Choosing moments to bound the energy of a C₁₀H₆ hydrocarbon with one triangle, one pentagon and one hexagon in the Pariser–Parr–Pople model

The molecule is C₁₀H₆, with the SMILES C1=CC=C2C3=CC3=CC2=C1. Its 10 carbons, numbered in that order, have one π orbital each, and the 12 bonds are 1–2–…–10, 1–10, 4–9 and 5–7. The Hamiltonian is H = −Σ tᵢⱼhᵢⱼ + U Σ nᵢ↑nᵢ↓ + Σ Vᵢⱼ(nᵢ − 1)(nⱼ − 1), where hᵢⱼ = Σσ (c†ᵢσ cⱼσ + h.c.) hops along a bond. The hopping tᵢⱼ is 2.2 eV on 5–7, and 2.4 eV on the other bonds, with U = 11.13 eV. The geometry is idealized as flat, with bonds of 1.4 Å and regular rings. The last sum has each pair of atoms once. At r Å apart, Vᵢⱼ is the Mataga–Nishimoto form U/(1 + Ur/14.4) rounded to 0.01 eV, which at the shortest distances gives 5.35 eV at 1.40 Å, 4.05 eV at 2.265 Å and 3.87 eV at 2.425 Å.

E₀ is the lowest energy of this finite lattice model with 10 π electrons. Which of nine families of constraints raise a lower bound on it most cheaply?

Bounds are rounded outwards (lower ones down, upper ones up). Unless stated otherwise, gaps and percentages come from the printed numbers.

The Hückel levels are −6.065, −4.394, −2.990, −2.400, −0.994, 1.742, 2.400, 3.370, 3.985 and 5.346 eV, so 10 free electrons close a shell below a gap of 2.736 eV, at a total of −33.69 eV. With the interaction, the best determinant found, which breaks spin symmetry with |n↑ − n↓| up to 0.42, gives E₀ ≤ −18.432 eV, and a Lanczos vector of spin 0 over 63,504 determinants gives E₀ ≤ −20.734 eV. Their difference, 2.302 eV, serves as the correlation energy.

A ground state makes the matrix ⟨A†B⟩ positive semidefinite for A, B in any list of operators, and has ⟨A†(Σnᵢ − 10)⟩ = 0, so the least ⟨H⟩ under these conditions is a lower bound. The first list has 1, cᵢσ, nᵢ, nᵢ↑nᵢ↓, cᵢ↑cᵢ↓, the spins Sᵢ and their adjoints. Averaging over spin rotations leaves 335 unknown moments, and the bound is −33.097 eV. No state has the optimal moments found. They make atom 2 empty, single and double with probabilities p₀ = 0.000, p₁ = 1.000 and p₂ = 0.000, for which Cauchy–Schwarz limits √(⟨h₁₂⟩² + ⟨h₂₃⟩²) to √(8p₁)(√p₀ + √p₂) = 0.00, yet they have √(1.197² + 1.450²) = 1.88.

At atom 4 the equations of motion are
  [c₄↑, H] = −2.4c₃↑ − 2.4c₅↑ − 2.4c₉↑ + 11.13n₄↓c₄↑ + φc₄↑,
  [n₄↓c₄↑, H] = 11.13n₄↓c₄↑ + φn₄↓c₄↑ − 2.4(n₄↓c₃↑ − S⁻₄c₃↓ + c†₃↓c₄↑c₄↓) − 2.4(n₄↓c₅↑ − S⁻₄c₅↓ + c†₅↓c₄↑c₄↓) − 2.4(n₄↓c₉↑ − S⁻₄c₉↓ + c†₉↓c₄↑c₄↓),
where φ = 5.35(n₃ − 1) + 5.35(n₅ − 1) + 5.35(n₉ − 1) + 4.05(n₇ − 1) + … is the potential of the other atoms.
They suggest some of these nine candidates, each taken together with adjoints, spin-rotated images and i ↔ j:
- Hubbard operators: nᵢ↓cᵢ↑ on the 10 atoms
- spin-flip hops: c†ᵢ↑cⱼ↓ on the 12 bonds
- triplet pairs: cᵢ↑cⱼ↑ on the 12 bonds
- spin-dressed electrons: Sᶻᵢcⱼ↑ + S⁻ᵢcⱼ↓ on the 12 bonds
- charge-dressed electrons: nᵢcⱼ↑ on the 12 bonds
- spin-3/2 operators: S⁺ᵢcⱼ↓ on the 12 bonds
- spin twists: Sᵢ×Sⱼ on the 12 bonds
- two-site density matrices: ρ ⪰ 0 on the 12 bonds
- three-site density matrices: ρ ⪰ 0 on the 16 connected triples

Each round tries every candidate left. The table gives the share of the remaining gap that it closes, and in brackets the moments that it adds. Of those that close at least 2% and a third of the round's largest share, the best per added moment is kept. A row ends when its family is kept. Nothing tried in round 6 reaches 2%, so we stop there. Figures for sets whose bounds aren't printed use unrounded values.

candidate | round 1 | round 2 | round 3 | round 4 | round 5 | round 6
Hubbard operators | 72% (135) | 64% (99)
spin-flip hops | 0.1% (252) | 13% (228) | 0.2% (228) | 0.4% (225) | 3% (177) | 0% (159)
triplet pairs | 0% (66) | 4% (66) | 0.1% (66) | 0% (66) | 0% (48) | 0% (48)
spin-dressed electrons | 0% (474) | 30% (438) | 32% (624) | 39% (1020)
charge-dressed electrons | 49% (472) | 31% (436) | 47% (622)
spin-3/2 operators | 0% (336) | 7% (312) | 0% (312) | 1% (294) | 3% (192) | 0% (192)
spin twists | 0% (66) | 12% (66) | 0% (66) | 0% (66) | 1% (66) | 0% (48)
two-site density matrices | 27% (36)
three-site density matrices | 64% (1169) | 51% (1133) | 32% (1088) | 15% (910) | 10% (718)

round | added | moments | largest block | seconds for the kept set | E₀ ≥ | gap/correlation energy
1 | two-site density matrices | 371 | 20 | 0.4 | −29.792 | 393%
2 | Hubbard operators | 470 | 20 | 0.5 | −24.029 | 143%
3 | charge-dressed electrons | 1092 | 44 | 1.6 | −22.489 | 76%
4 | spin-dressed electrons | 2112 | 68 | 10 | −21.809 | 47%
5 | three-site density matrices | 2830 | 68 | 23 | −21.703 | 42%

The spin-dressed electrons work together with the two-site density matrices: they raise the bound by under 0.001 eV in round 1, but by 2.712 eV in round 2. Once the Hubbard operators are in, the gain from three-site density matrices falls from 4.610 eV to 1.044 eV. Leaving one family out of the final set multiplies its gap by 1.00 (two-site density matrices), 2.1 (Hubbard operators), 1.70 (charge-dressed electrons), 1.54 (spin-dressed electrons) and 1.11 (three-site density matrices).

Here are some uncertified moments of the optima found, beside the trial state's. Some spin correlations are left out.

moment | round 1 | round 2 | round 5 | trial state
⟨n₁⟩ | 1.000 | 0.994 | 1.002 | 1.000
⟨n₂⟩ | 1.000 | 1.010 | 1.015 | 1.016
⟨n₃⟩ | 0.999 | 0.997 | 1.000 | 1.001
⟨n₄⟩ | 1.012 | 1.036 | 1.049 | 1.058
⟨n₅⟩ | 0.990 | 0.969 | 0.954 | 0.953
⟨n₁↑n₁↓⟩ | 0.062 | 0.150 | 0.159 | 0.163
⟨n₂↑n₂↓⟩ | 0.062 | 0.159 | 0.165 | 0.171
⟨n₃↑n₃↓⟩ | 0.062 | 0.148 | 0.154 | 0.161
⟨n₄↑n₄↓⟩ | 0.059 | 0.193 | 0.204 | 0.217
⟨n₅↑n₅↓⟩ | 0.075 | 0.126 | 0.143 | 0.150
⟨h₁₂⟩ | 1.317 | 1.165 | 1.123 | 1.086
⟨h₁,₁₀⟩ | 1.313 | 1.303 | 1.297 | 1.340
⟨h₂₃⟩ | 1.317 | 1.305 | 1.297 | 1.340
⟨h₃₄⟩ | 1.175 | 1.084 | 1.051 | 1.002
⟨h₄₅⟩ | 1.193 | 1.032 | 1.018 | 0.973
⟨S₁·S₂⟩ | – | – | −0.237 | −0.211
⟨S₁·S₁₀⟩ | – | – | −0.308 | −0.320
⟨S₂·S₃⟩ | – | – | −0.310 | −0.320
⟨S₃·S₄⟩ | – | – | −0.199 | −0.172

The mean occupations per one-electron orbital, each rounded on its own, are:

level | round 1 | round 2 | round 5 | trial state
−6.065 | 1.999 | 1.981 | 1.961 | 1.956
−4.394 | 1.996 | 1.963 | 1.936 | 1.931
−2.990 | 1.992 | 1.936 | 1.920 | 1.904
−2.400 | 1.935 | 1.891 | 1.875 | 1.889
−0.994 | 1.958 | 1.700 | 1.770 | 1.832
1.742 | 0.027 | 0.250 | 0.203 | 0.144
2.400 | 0.036 | 0.125 | 0.136 | 0.127
3.370 | 0.015 | 0.066 | 0.073 | 0.078
3.985 | 0.038 | 0.065 | 0.087 | 0.095
5.346 | 0.004 | 0.022 | 0.039 | 0.045

With the multipliers checked in interval arithmetic, the families kept give −21.703 ≤ E₀ ≤ −20.734 eV.